A particle in a polyiamond of 28 triangles

·· ·· ·· ·· ▲A ·· ·· ··
·· ▲B ▼C ▲D ▼E ▲F ▼G ▲H
·· ▼I ▲J ▼K ▲L ▼M ▲N ▼O
·· ▲P ▼Q ▲R ▼S ▲T ▼U ··
▲V ▼W ▲X ▼Y ▲Z ▼a ▲b ··

These equilateral triangles of side 1 are joined along their common edges. Bound the lowest eigenvalue λ₁ of the continuum −∇² with hard walls. Then enclose the next levels.

Bounds are rounded outwards (lower ones down, upper ones up), and the tabulated levels μ are rounded down. Gaps and ratios come from the printed bounds.

The area is 7√3, so Faber–Krahn gives λ₁ ≥ 1.498. Along the three lattice directions, chord lengths ℓ are at most (5, 4, 4) in D, J and K; (4, 4, 4) in L, Y, Z and a; (5, 4, 3) in E and Q. Each chord costs at least π²/ℓ², |∇ψ|² is 2/3 of the three squared derivatives' sum, and no triangle, listed or not, has a smaller Σ1/ℓ² than the first, so λ₁ ≥ (2π²/3)(1/25 + 1/16 + 1/16) ≥ 1.085.

Crouzeix–Raviart functions are linear on each triangle and match only at edge midpoints. Their lowest level μ obeys μu = 16u − 4s, where s sums u over the other edges of an edge's two triangles. By Collatz–Wielandt, the largest s/u for any positive u on the 34 inner edges bounds μ from below:

edge | u | s | s/u ≤
AE | 29 | 52 + 51 = 103 | 3.552
BC | 15 | 16 + 38 = 54 | 3.600
BI | 16 | 15 + 42 = 57 | 3.563
CD | 38 | 15 + 52 + 69 = 136 | 3.579
DE | 52 | 29 + 38 + 69 + 51 = 187 | 3.597
DK | 69 | 38 + 52 + 72 + 87 = 249 | 3.609
EF | 51 | 29 + 52 + 36 + 65 = 182 | 3.569
FG | 36 | 51 + 65 + 14 = 130 | 3.612
FM | 65 | 51 + 36 + 84 + 61 = 232 | 3.570
GH | 14 | 36 + 13 = 49 | 3.500
HO | 13 | 14 + 32 = 46 | 3.539
IJ | 42 | 16 + 72 + 62 = 150 | 3.572
JK | 72 | 69 + 42 + 62 + 87 = 260 | 3.612
JQ | 62 | 42 + 72 + 41 + 67 = 222 | 3.581
KL | 87 | 69 + 72 + 84 + 89 = 314 | 3.610
LM | 84 | 65 + 87 + 89 + 61 = 302 | 3.596
LS | 89 | 87 + 84 + 79 + 71 = 321 | 3.607
MN | 61 | 65 + 84 + 32 + 38 = 219 | 3.591
NO | 32 | 13 + 61 + 38 = 112 | 3.500
NU | 38 | 61 + 32 + 43 = 136 | 3.579
PQ | 41 | 62 + 19 + 67 = 148 | 3.610
PW | 19 | 41 + 10 + 17 = 68 | 3.579
QR | 67 | 62 + 41 + 79 + 58 = 240 | 3.583
RS | 79 | 89 + 67 + 58 + 71 = 285 | 3.608
RY | 58 | 67 + 79 + 30 + 32 = 208 | 3.587
ST | 71 | 89 + 79 + 43 + 45 = 256 | 3.606
TU | 43 | 38 + 71 + 45 = 154 | 3.582
Ta | 45 | 71 + 43 + 27 + 20 = 161 | 3.578
VW | 10 | 19 + 17 = 36 | 3.600
WX | 17 | 19 + 10 + 30 = 59 | 3.471
XY | 30 | 58 + 17 + 32 = 107 | 3.567
YZ | 32 | 58 + 30 + 27 = 115 | 3.594
Za | 27 | 45 + 32 + 20 = 97 | 3.593
ab | 20 | 45 + 27 = 72 | 3.600

So μ ≥ 16 − 4×65/18 = 14/9, from FG and JK. Liu's bound 1/λ₁ ≤ 1/μ + (0.1893h)² allows for what such functions miss on triangles of side h. With h = 1 it gives λ₁ ≥ 1.473. From above, take a continuous piecewise linear ψ with these values on the lattice with h = 1/2, where dots lie on the wall:

                     ·
                   ·   ·
         ·   ·   ·   4   ·   ·   ·
       ·   4   7   9   9   7   4   ·
     ·   4  10  15  16  14   9   4   ·
       ·   8  15  19  19  14   7   ·
         ·  12  19  20  16   9   ·
       ·   8  15  18  16   9   ·
     ·   4   9  13  13   9   ·
   ·   2   4   6   7   6   3   ·
 ·   ·   ·   ·   ·   ·   ·   ·   ·

With Σψ² = 5312 and Σψψ′ = 14131 over neighbouring pairs, λ₁ ≤ 32(15936 − 14131)/(15936 + 14131) ≤ 1.922. On finer meshes, the same two methods give:

h | edges | μ | lower | upper | gap/upper | time
1/2 | 152 | 1.7511 | 1.724 | 1.911 | 9.8% | 10 ms
1/4 | 640 | 1.7919 | 1.784 | 1.842 | 3.1% | 30 ms
1/8 | 2624 | 1.805 | 1.803 | 1.822 | 1.0% | 70 ms
1/16 | 10624 | 1.8099 | 1.8094 | 1.8151 | 0.31% | 1.1 s (also bounding λ₂ to λ₉)

The finest mesh also proves λ₂ ≥ ρ = 3.96. For a normalized trial state u of energy Λ < ρ and a field σ with div σ = −Λu, let η² = ∫|σ − ∇u|². Lehmann–Goerisch gives 1/λ₁ ≤ 1/Λ + ρη²/(Λ²(ρ − Λ)).

degree | triangles | η² | lower | upper Λ | gap/upper | time
2 | 112 | 0.0086 | 1.802 | 1.8187 | 0.92% | 10 ms
4 | 112 | 0.00152 | 1.8103 | 1.81319 | 0.16% | 20 ms
2 | 192, graded | 0.00155 | 1.8107 | 1.813651 | 0.16% | 20 ms
4 | 272, graded | 8.2×10⁻⁶ | 1.812192 | 1.812208 | 0.00088% | 40 ms

With λ₆ ≥ 9.06 and five trial states of degree 4, the matrix form of the same bound gives:

level | Liu, h = 1/16 | lower | upper | upper over λ₁'s
2 | 3.964 | 3.97070 | 3.97074 | 2.19
3 | 4.873 | 4.88238 | 4.88244 | 2.69
4 | 6.789 | 6.80254 | 6.80263 | 3.75
5 | 8.097 | 8.12149 | 8.12201 | 4.48